Is there a gap in a qubit chain with the move 011 ↔ 101?

Each site of an infinite chain has the states |0⟩, |1⟩, and H = Σhᵢ, where hᵢ acts on 3 consecutive sites as P₁ + 2P₂, with orthogonal projectors on
P₁: 2|011⟩ + |101⟩
P₂: the span of |001⟩, |010⟩, |100⟩
Bound Δ, the infimum of the positive spectrum over all finite defects and domain walls between zero-energy states.

All bounds are rounded outwards (lower ones down, upper ones up). The percentage after “at least” comes from the printed bounds, and is rounded down.

The moves conserve the count N(1). Up to period 3, the repeating patterns on which no term acts are 0 and 1.

Upper bounds. H maps a finite defect in such patterns only to other shapes and positions of it, and any positive level among these is at least Δ (z is the Bloch phase per step, tried at ±1). A search of hundreds of defects for low levels gave these examples:
- …000 11 000… and …000 101 000… form a closed class, which stays in place. On it 5H = [[24,2], [2,41]]. Here the lowest level is (65 − √305)/10 ≤ 4.754.
- …111 000… cannot move. On it H = 2.
- …111 0 111… only hops, in steps of 1. On it 5H = 5 + 2z + 2z⁻¹. At z = −1 this is 1/5.

On 4 sites, h₁+h₂ splits the strings on which it acts into connected classes:
0001 (and 2 more with this spectrum): 2
0010 (and 2 more with this spectrum): 4
0011 0101: [[14,2], [2,11]]/5, eigenvalues 2, 3
0110 1010: [[4,2], [2,11]]/5, characteristic polynomial 5x² − 15x + 8, eigenvalues (15 − √65)/10, (15 + √65)/10
0111 1011 1101: [[4,2,0], [2,5,2], [0,2,1]]/5, eigenvalues 0, 3/5, 7/5

On 5 sites, h₁+h₂+h₃ has these classes:
00001 (and 3 more with this spectrum): 2
00010 (and 3 more with this spectrum): 4
00011 00101 (and 2 more with this spectrum): [[14,2], [2,21]]/5, characteristic polynomial 5x² − 35x + 58, eigenvalues (35 − √65)/10, (35 + √65)/10
00100 (and 2 more with this spectrum): 6
00111 01011 01101 10011 10101: [[14,2,0,0,0], [2,15,2,0,0], [0,2,5,0,2], [0,0,0,24,2], [0,0,2,2,12]]/5, eigenvalues 0.820, 2.40, 2.55, 3.36, …
01110 10110 11010: [[4,2,0], [2,5,2], [0,2,11]]/5, characteristic polynomial 25x³ − 100x² + 111x − 32, eigenvalues 0.451, 1.22, 2.33
01111 10111 11011 11101: [[4,2,0,0], [2,5,2,0], [0,2,5,2], [0,0,2,1]]/5, characteristic polynomial x(x − 1)(25x² − 50x + 17), eigenvalues 0, (5 − 2√2)/5, 1, (5 + 2√2)/5

Lower bounds. Let εₘ be the least nonzero level of m consecutive terms with open ends. Terms more than 2 apart commute, so their products are ≥ 0, and ‖h‖ ≤ 2. Squaring the block and adding its translates, as Knabe did, then gives Δ ≥ (mεₘ − 2² × 2)/(m − 2), which no length below makes positive. A semidefinite program also finds a γ for which H² − γH splits into positive m-term pieces and positive distant products, so Δ ≥ γ.
m | largest matrix | εₘ ≥ | in the class of | unknowns in the program | γ | seconds
3 | 5 | 0.4343 | 01111 | 15 | 0.199999 | 0.08
4 | 9 | 0.3527 | 011111 | – | not run | 0.03
5 | 14 | 0.3057 | 0111110 | – | not run | 0.05
6 | 28 | 0.2773 | 01111110 | – | not run | 0.09
7 | 48 | 0.2591 | 011111110 | – | not run | 0.2
8 | 90 | 0.2467 | 0111111110 | – | not run | 0.3
9 | 165 | 0.2379 | 01111111110 | – | not run | 0.5

A short certificate, checked exactly, is M = (15/34){h₁,h₂} + (19/34){h₂,h₃} + {h₁,h₃} + ΣᵢΣ_P aᵢ(P) g(P) Pᵢ ≥ 0, where h = Σg(P) P:
projector | g | a₁, a₂, a₃ | g − Σa
P₁ | 1 | 3/17, 2/5, 19/85 | 1/5
P₂ | 2 | 1/2, 1/2, 4/5 | 1/5
The anticommutators have total weight 1 at each distance up to 2, as in H², and farther terms commute and have products ≥ 0. So the translates of M add up to at most H² − (1/5)H, and Δ ≥ 1/5. On each class of connected states on which a term acts, M is
00001 (and 1 more with this spectrum): 8/5
00010 (and 1 more with this spectrum): 601/85
00011 00101: [[1261,758], [758,2899]]/425, eigenvalues 2.27, 7.52
00100 (and 2 more with this spectrum): 98/5
00110 01010: [[1161,558], [558,4879]]/425, eigenvalues 2.54, 11.7
00111 01011 01101 10011 10101: [[1161,444,38,0,0], [444,2121,533,0,68], [38,533,215,68,248], [0,0,68,4546,792], [0,68,248,792,833]]/425, eigenvalues 0.0127, 1.69, 2.40, 5.70, …
01000: 94/17
01100 10100: [[420,172], [172,702]]/85, eigenvalues 3.98, 9.22
01110 10110 11010: [[60,90,30], [90,211,273], [30,273,904]]/425, eigenvalues 0.0131, 0.393, 2.36
01111 10111 11011 11101: [[60,90,30,0], [90,211,159,38], [30,159,186,57], [0,38,57,19]]/425, characteristic polynomial x²(7225x² − 8092x + 1311), eigenvalues 0 (×2), 0.196, 0.924
10000 (and 1 more with this spectrum): 1
10001: 53/5

The certificate meets the last defect's level, so Δ = 1/5 exactly. The level ε₉ exceeds Δ by at least 18%.